Lower bounds from spin-reflection positivity for a C₁₂H₁₂ hydrocarbon with one hexagon in the Pariser–Parr–Pople model

The molecule is C₁₂H₁₂, with the SMILES C=CC(=C)C=Cc1ccccc1. Its 12 carbons, numbered in that order, have one π orbital each, and the 12 bonds are 1–2–3–4, 5–6–…–12, 3–5 and 7–12. The Hamiltonian is H = −Σ tᵢⱼhᵢⱼ + U Σ nᵢ↑nᵢ↓ + Σ Vᵢⱼ(nᵢ − 1)(nⱼ − 1), where hᵢⱼ = Σσ (c†ᵢσ cⱼσ + h.c.) hops along a bond. The hopping tᵢⱼ is 2.6 eV on 1–2, 3–4 and 5–6, 2.2 eV on 2–3, 3–5 and 6–7, and 2.4 eV on the other bonds, with U = 11.13 eV. The geometry is idealized as flat, with bonds of 1.4 Å, regular rings, radial bonds from the rings and 120° angles in the chains; 1–2–3–5, 2–3–5–6, 3–5–6–7 and 5–6–7–12 are trans. The last sum has each pair of atoms once. At r Å apart, Vᵢⱼ is the Mataga–Nishimoto form U/(1 + Ur/14.4) rounded to 0.01 eV, which at the shortest distances gives 5.35 eV at 1.40 Å, 3.87 eV at 2.425 Å and 3.52 eV at 2.80 Å.

E(M) is the lowest energy of this finite lattice model with 12 π electrons and Sᶻ = M, that is, with total spin at least M. We certify these energies and the spin gap.

Bounds are rounded outwards (lower ones down, upper ones up), unless marked ≈. Differences and percentages come from the printed numbers, and errors marked < are rounded up.

Atoms 1, 3, 6, 8, 10 and 12 form one sublattice, against six in the other, and we start from half the difference, M = 0. Exchange particles and holes for the down spins, with a sign on one sublattice. A state becomes a 924×924 matrix W, indexed by the occupations a of six up electrons and b of six down holes. H acts as L(W) = TW + WT + D∘W, where T is the spinless hopping, ∘ multiplies entries, and D(a, b) = ½Σᵢⱼ Vᵢⱼ(aᵢ − bᵢ)(aⱼ − bⱼ) with Vᵢᵢ = 11.13 eV. Moving one electron from atom 1 to 2 costs D = 11.13 − 5.35 = 5.78 eV. The matrix V has no eigenvalue below 4.55 eV, so the cross term −a·Vb is minus a Gram matrix.

Replacing a Hermitian W by |W| can't raise that term and changes no other, so some lowest state has W₀ ⪰ 0 (Lieb). If W ≻ 0 and L(W) ⪰ eW, then E(0) tr(W₀W) = tr(W₀L(W)) ≥ e tr(W₀W). This matrix form of Barta's bound needs only 924×924 factorizations for 853,776 amplitudes. The Hückel levels are ±5.1614, ±4.5134, ±3.2301, ±2.4000, ±2.1381 and ±1.2585 eV. W = 1 has L(W) = 2T, so the lowest six give e ≈ 2×(−18.7015) = −37.4030 eV. The best determinant found gives −19.87290 eV and a converged Lanczos vector −22.90031 eV. Errors below are measured from the latter, as shares of the correlation energy between the two, 3.02741 eV.

The matrix exp(−βT) is a projected spin-density-wave state, and multiplying its entries by exp(−gD), a Jastrow factor, keeps it positive (β and g are in 1/eV). With tr W² = 1 and δ = 10⁻⁷ added to the diagonal, the largest e and the Rayleigh quotient bracket E(0) (a dash is below −100):

β | g = 0 | g = 0.02 | g = 0.05 | g = 0.07 | g = 0.1
0.15 | [−27.1, −15.8] | [−27.8, −14.9] | [−28.9, −13.3] | [−29.5, −12.3] | [−30.5, −10.8]
0.3 | [−75, −20.3] | [−30.5, −20.2] | [−25.0, −19.5] | [−25.7, −18.7] | [−26.9, −17.2]
0.4 | [–, −20.8] | [−66, −21.2] | [−24.3, −21.2] | [−24.5, −20.8] | [−25.6, −19.7]
0.7 | [–, −20.1] | [–, −21.3] | [−47, −22.40] | [−29.9, −22.61] | [−27.8, −22.29]
1.5 | [–, −19.4] | [–, −20.7] | [−90, −22.10] | [−69, −22.53] | [−50, −22.55]
3 | [–, −19.3] | [–, −20.7] | [–, −22.05] | [–, −22.50] | [–, −22.53]

The best lower bound here, at β = 0.4 and g = 0.05, errs by 46%, and the best upper bound, at β = 0.7 and g = 0.07, by 9.6%. Lanczos vectors grown from W = 1 needn't be positive, so δ is tuned for their lower bounds.

steps | least eigenvalue of W | δ | E(0) ≥ | error | E(0) ≤ | error
4 | −0.04 | 0.1 | −29.55 | 220% | −17.632 | 174%
8 | −0.02 | 0.1 | −26.52 | 120% | −22.227 | 22%
12 | −0.004 | 0.1 | −29.06 | 203% | −22.878 | 0.74%
16 | −0.001 | 0.03 | −29.22 | 209% | −22.89952 | 0.026%
24 | −8×10⁻⁶ | 10⁻⁴ | −23.74 | 28% | −22.90031 | <0.0004%

After 83 Lanczos steps, W's eigenvalues begin 0.849, 0.256, 0.216, 0.194 and 0.178, and 48 of the 924 are below 10⁻⁷. With δ = 10⁻¹⁰ it proves −22.90032 ≤ E(0) ≤ −22.90031 eV, in 12 s. Other sectors go the same way.

M | size of W | free electrons | E(M) ≥ | E(M) ≤ | E(M) − E(M − 1)
0 | 924 | −37.4030 | −22.9004 | −22.9003 | –
1 | 792 | −34.8860 | −21.0533 | −21.0532 | [1.8470, 1.8472]
2 | 495 | −30.6098 | −18.4090 | −18.4089 | [2.6442, 2.6444]
3 | 220 | −25.8098 | −15.3227 | −15.3225 | [3.0862, 3.0865]
4 | 66 | −19.3496 | −11.2011 | −11.2010 | [4.1214, 4.1217]
5 | 12 | −10.3228 | −5.8374 | −5.8373 | [5.3636, 5.3638]
6 | 1 | 0.0000 | 0.0000 | 0.0000 | [5.8373, 5.8374]

So the ground state is a singlet, and the lowest state of higher spin is 1.8470 to 1.8472 eV above it, against 2.5170 eV for free electrons.